Testing 13 moments of two boson modes

The a are boson annihilation operators. Does any state have these means?
  (a) ⟨a₁⟩ = 0, ⟨a₂⟩ = −0.1, ⟨a₂²⟩ = −0.4, ⟨a₂³⟩ = 0.7, ⟨a₁a₂²⟩ = 0, ⟨a₁†a₁⟩ = 1, ⟨a₂†a₁⟩ = −0.2, ⟨a₂†a₂⟩ = 0.2, ⟨a₂†a₂²⟩ = −0.4, ⟨a₂†a₁a₂⟩ = −0.1, ⟨a₂†²a₂²⟩ = 0.7, ⟨a₂†²a₁a₂⟩ = −0.6, ⟨a₁†a₂†a₁a₂⟩ = 0.5
  (b) ⟨a₁⟩ = 0.3, ⟨a₂⟩ = 0.3, ⟨a₂²⟩ = 0.1, ⟨a₂³⟩ = −0.3, ⟨a₁a₂²⟩ = −0.1, ⟨a₁†a₁⟩ = 0.45, ⟨a₂†a₁⟩ = 0.05, ⟨a₂†a₂⟩ = 0.05, ⟨a₂†a₂²⟩ = 0, ⟨a₂†a₁a₂⟩ = −0.2, ⟨a₂†²a₂²⟩ = 0.1, ⟨a₂†²a₁a₂⟩ = 0.2, ⟨a₁†a₂†a₁a₂⟩ = 0.2
  (c) ⟨a₁⟩ = −0.24, ⟨a₂⟩ = 0.24, ⟨a₂²⟩ = 0.24, ⟨a₂³⟩ = 0.1, ⟨a₁a₂²⟩ = −0.2, ⟨a₁†a₁⟩ = 0.28, ⟨a₂†a₁⟩ = −0.04, ⟨a₂†a₂⟩ = 0.08, ⟨a₂†a₂²⟩ = 0.86, ⟨a₂†a₁a₂⟩ = −0.04, ⟨a₂†²a₂²⟩ = 0.06, ⟨a₂†²a₁a₂⟩ = 0.36, ⟨a₁†a₂†a₁a₂⟩ = 0.66
  (d) ⟨a₁⟩ = 0, ⟨a₂⟩ = 0, ⟨a₂²⟩ = 0.2, ⟨a₂³⟩ = 0.5, ⟨a₁a₂²⟩ = −0.1, ⟨a₁†a₁⟩ = 1.8, ⟨a₂†a₁⟩ = −0.5, ⟨a₂†a₂⟩ = 0.1, ⟨a₂†a₂²⟩ = 1.4, ⟨a₂†a₁a₂⟩ = −0.1, ⟨a₂†²a₂²⟩ = 0.1, ⟨a₂†²a₁a₂⟩ = 0.1, ⟨a₁†a₂†a₁a₂⟩ = 0.2

(a) For A = x₁·a₂† + x₂·a₂ + x₃·a₁†a₂† + x₄·a₂†² with real x, every state has ⟨A†A⟩ = xᵀMx ≥ 0. Here Mᵢⱼ is the real part of ⟨Oᵢ†Oⱼ⟩, for the operators O in A. The given means are real, so the adjoint of each operator has the same mean:
  M₁₁ = 1 + ⟨a₂†a₂⟩; M₁₂ = ⟨a₂²⟩; M₁₃ = ⟨a₁⟩ + ⟨a₂†a₁a₂⟩; M₁₄ = 2⟨a₂⟩ + ⟨a₂†a₂²⟩
  M₂₂ = ⟨a₂†a₂⟩; M₂₃ = ⟨a₁a₂²⟩; M₂₄ = ⟨a₂³⟩
  M₃₃ = 1 + ⟨a₁†a₁⟩ + ⟨a₂†a₂⟩ + ⟨a₁†a₂†a₁a₂⟩; M₃₄ = 2⟨a₂†a₁⟩ + ⟨a₂†²a₁a₂⟩
  M₄₄ = 2 + 4⟨a₂†a₂⟩ + ⟨a₂†²a₂²⟩
With the given numbers, M = [[1.2, −0.4, −0.1, −0.6], [−0.4, 0.2, 0, 0.7], [−0.1, 0, 2.7, −1], [−0.6, 0.7, −1, 3.5]]. No principal 2 × 2 minor is negative. Completing squares,
  10xᵀMx = (1/2)(−4x₁ + 2x₂ + 7x₄)² + (1/4)(4x₁ − x₃ + 8x₄)² + (1/428)(107x₃ − 32x₄)² − (1689/214)x₄².

The squared forms are independent, so a negative coefficient makes xᵀMx negative for some x, and no state has these means. For example, A = 5a₂ + a₂† − a₂†² demands 3 − 4⟨a₂⟩ + 10⟨a₂²⟩ + 30⟨a₂†a₂⟩ − 10⟨a₂³⟩ − 2⟨a₂†a₂²⟩ + ⟨a₂†²a₂²⟩ ≥ 0, but 3 − 4·(−0.1) + 10·(−0.4) + 30·0.2 − 10·0.7 − 2·(−0.4) + 0.7 = −0.1.

(b) With the given numbers, M = [[1.05, 0.1, 0.1, 0.6], [0.1, 0.05, −0.1, −0.3], [0.1, −0.1, 1.7, 0.3], [0.6, −0.3, 0.3, 2.3]]. Completing squares,
  20xᵀMx = (2x₁ + x₂ − 2x₃ − 6x₄)² + (6/5)(x₁ + 5x₃ − x₄)² + (1/55)(63x₁ + 22x₄)² − (620/11)x₁².

No state has these means: A = −4a₂ + a₂† − a₂†² demands 3 − 4⟨a₂⟩ − 8⟨a₂²⟩ + 21⟨a₂†a₂⟩ + 8⟨a₂³⟩ − 2⟨a₂†a₂²⟩ + ⟨a₂†²a₂²⟩ ≥ 0, but 3 − 4·0.3 − 8·0.1 + 21·0.05 + 8·(−0.3) + 0.1 = −0.25.

(c) With the given numbers, M = [[1.08, 0.24, −0.28, 1.34], [0.24, 0.08, −0.2, 0.1], [−0.28, −0.2, 2.02, 0.28], [1.34, 0.1, 0.28, 2.38]]. Completing squares,
  50xᵀMx = (1/4)(12x₁ + 4x₂ − 10x₃ + 5x₄)² + (2/9)(9x₁ + 8x₃ + 26x₄)² + (1/20016)(1112x₃ − 355x₄)² − (97341/2224)x₄².

No state has these means: A = −3a₂ + 2a₂† − a₂†² demands 6 − 8⟨a₂⟩ − 12⟨a₂²⟩ + 17⟨a₂†a₂⟩ + 6⟨a₂³⟩ − 4⟨a₂†a₂²⟩ + ⟨a₂†²a₂²⟩ ≥ 0, but 6 − 8·0.24 − 12·0.24 + 17·0.08 + 6·0.1 − 4·0.86 + 0.06 = −0.22.

(d) With the given numbers, M = [[1.1, 0.2, −0.1, 1.4], [0.2, 0.1, −0.1, 0.5], [−0.1, −0.1, 3.1, −0.9], [1.4, 0.5, −0.9, 2.5]]. Completing squares,
  10xᵀMx = (2x₁ + x₂ − x₃ + 5x₄)² + (1/7)(7x₁ + x₃ + 4x₄)² + (1/1463)(209x₃ − 32x₄)² − (624/209)x₄².

No state has these means: A = 3a₂ + a₂† − a₂†² demands 3 − 4⟨a₂⟩ + 6⟨a₂²⟩ + 14⟨a₂†a₂⟩ − 6⟨a₂³⟩ − 2⟨a₂†a₂²⟩ + ⟨a₂†²a₂²⟩ ≥ 0, but 3 + 6·0.2 + 14·0.1 − 6·0.5 − 2·1.4 + 0.1 = −0.1.